Enclosing the natural occupation numbers of quartet TiCl

TiCl has a bond of 2.24 Å, with z pointing from Ti to Cl. Ĥ is the Coulomb Hamiltonian of 9 electrons (30 more are frozen) in 9 orbitals: 10σ² 4π⁴ 11σ¹ 1δ² of Hartree–Fock (ROHF) in def2-TZVP, and the 3 virtual combinations closest to the MINAO space. Its rounded integrals define a finite-basis problem, not the continuum one. Energies are in mEh, with totals counted from E(ROHF) = −1307.973 Eh. The spin-averaged Fock levels are 10σ −471 (92% on Cl), 4π −433 (97% on Cl), 11σ −105 (97% on Ti), 1δ −57 (100% on Ti), 5π 188 (97% on Ti) and 12σ 199 (91% on Ti). Percentages are uncertified weights of orbitals on atoms and, below, of vectors in excitations i → a of the ROHF determinant (only the largest are listed).

ψ is the lowest of 1472 ⁴A₂ states (in C₂v), and n₁ ≥ … ≥ n₉ are the eigenvalues of its spin-summed one-electron density matrix. Given sharp floors L under its energy and β under the next level, bound them from the energies E and occupations of trial states φ: configuration interaction truncated by excitation rank. Bounds are rounded outwards. Widths are taken from the printed bounds; other table entries, intermediate steps and diagnostics use unrounded values.

As an exception, sums of occupations come from their rounded bounds. The margin (±) from Weyl's inequality is rounded up.

The second ⁴A₂ level (99% 1δ → 12σ), rounded down, is β = 15. A verified Cholesky factorization of Ĥ − β plus a rank-one term proves that only ψ lies below it (this step needs the whole matrix, and is not timed below). A converged Temple bound gives L ≈ −16.896. By Eckart, the angle between φ and ψ has sin²θ ≤ (E − L)/(β − L). Half of any orbital's occupation is a probability, sin²α, and no measurement separates two states by more than their angle, so α moves by at most θ. By min–max this holds for each n_k.

CISD lies 0.82528 above L, so θ ≤ arcsin √(0.82528/31.896) ≈ 0.1616. Its n₇ = 0.2498 has α = 0.3612, so ψ's lies between 2 sin²(0.3612 − θ) and 2 sin²(0.3612 + θ), in [0.078, 0.499]. Its n₃ = 1.99755 has α = 1.5358, so ψ's lies between 2 sin²(1.5358 − θ) and 2, in [1.923, 2]. Weyl's inequality with the trace distance gives only n₇ = 0.2498 ± 0.322, which does not even prove it positive. The last column divides by the uncertified true n₇ = 0.267.
φ | dimension | ms to find φ | E − L | θ ≤ | true θ (uncertified) | n₃ of φ | of ψ | n₇ of φ | of ψ | width/n₇
ROHF | 1 | <0.1 | 16.9 | 0.816 | 0.55 | 2 | [0.940, 2] | 0 | [0, 1.060] | 4.0
CIS | 17 | 0.2 | 16.5 | 0.802 | 0.54 | 1.9993 | [0.932, 2] | 0.0007 | [0, 1.068] | 4.0
CISD | 154 | 1 | 0.825 | 0.162 | 0.039 | 1.9975 | [1.923, 2] | 0.2498 | [0.078, 0.499] | 1.6
CISDT | 610 | 20 | 0.474 | 0.123 | 0.027 | 1.9971 | [1.948, 2] | 0.2527 | [0.114, 0.436] | 1.2
CISDTQ | 1165 | 150 | 0.0212 | 0.0259 | 0.0033 | 1.9966 | [1.9910, 1.9996] | 0.2664 | [0.232, 0.303] | 0.27
CISDTQ5 | 1429 | 280 | 8.67×10⁻⁵ | 0.00165 | 0.00015 | 1.9966 | [1.99628, 1.99683] | 0.2671 | [0.2648, 0.2693] | 0.017

With CISDTQ5's θ ≤ 0.00165:
occupation | φ's natural orbital | in φ | α | in ψ
n₁, n₂ | 100% 4π | 1.9983 | 1.5420 | [1.99814, 1.99853]
n₃ | 100% 10σ | 1.9966 | 1.5293 | [1.99628, 1.99683]
n₄ | 100% 11σ | 0.9993 | 0.7851 | [0.9960, 1.0027]
n₅, n₆ | 100% 1δ | 0.7345 | 0.6511 | [0.7313, 0.7378]
n₇, n₈ | 100% 5π | 0.2671 | 0.3741 | [0.2648, 0.2693]
n₉ | 100% 12σ | 0.0043 | 0.0462 | [0.00397, 0.00458]

The weak occupations, from n₇ on, add up to [0.5335, 0.5432], while 9 less the others gives [0.527, 0.549]. Between 0.02 and 1.98, a common rule for choosing active orbitals, lie n₄ to n₈, and provably no others. Lowering L by 0.1 would widen n₇ to [0.195, 0.348], by 1 to [0.078, 0.546] and by 10 to [0, 1.197].

Varying Ti–Cl, with new orbitals, CISDTQ5 gives:
Ti–Cl | E − L | β − L | θ ≤ | n₃ of φ | of ψ | n₇ of φ | of ψ
2.00 Å | 0.000117 | 51 | 0.00152 | 1.9937 (10σ) | [1.99339, 1.99408] | 0.1496 (5π) | [0.1480, 0.1513]
2.24 Å | 8.67×10⁻⁵ | 32 | 0.00165 | 1.9966 (10σ) | [1.99628, 1.99683] | 0.2671 (5π) | [0.2648, 0.2693]
2.50 Å | 4.07×10⁻⁵ | 20 | 0.00145 | 1.9979 (10σ) | [1.99776, 1.99814] | 0.3697 (5π) | [0.3675, 0.3720]

So n₇ rises at each step from 2.00 Å to 2.50 Å.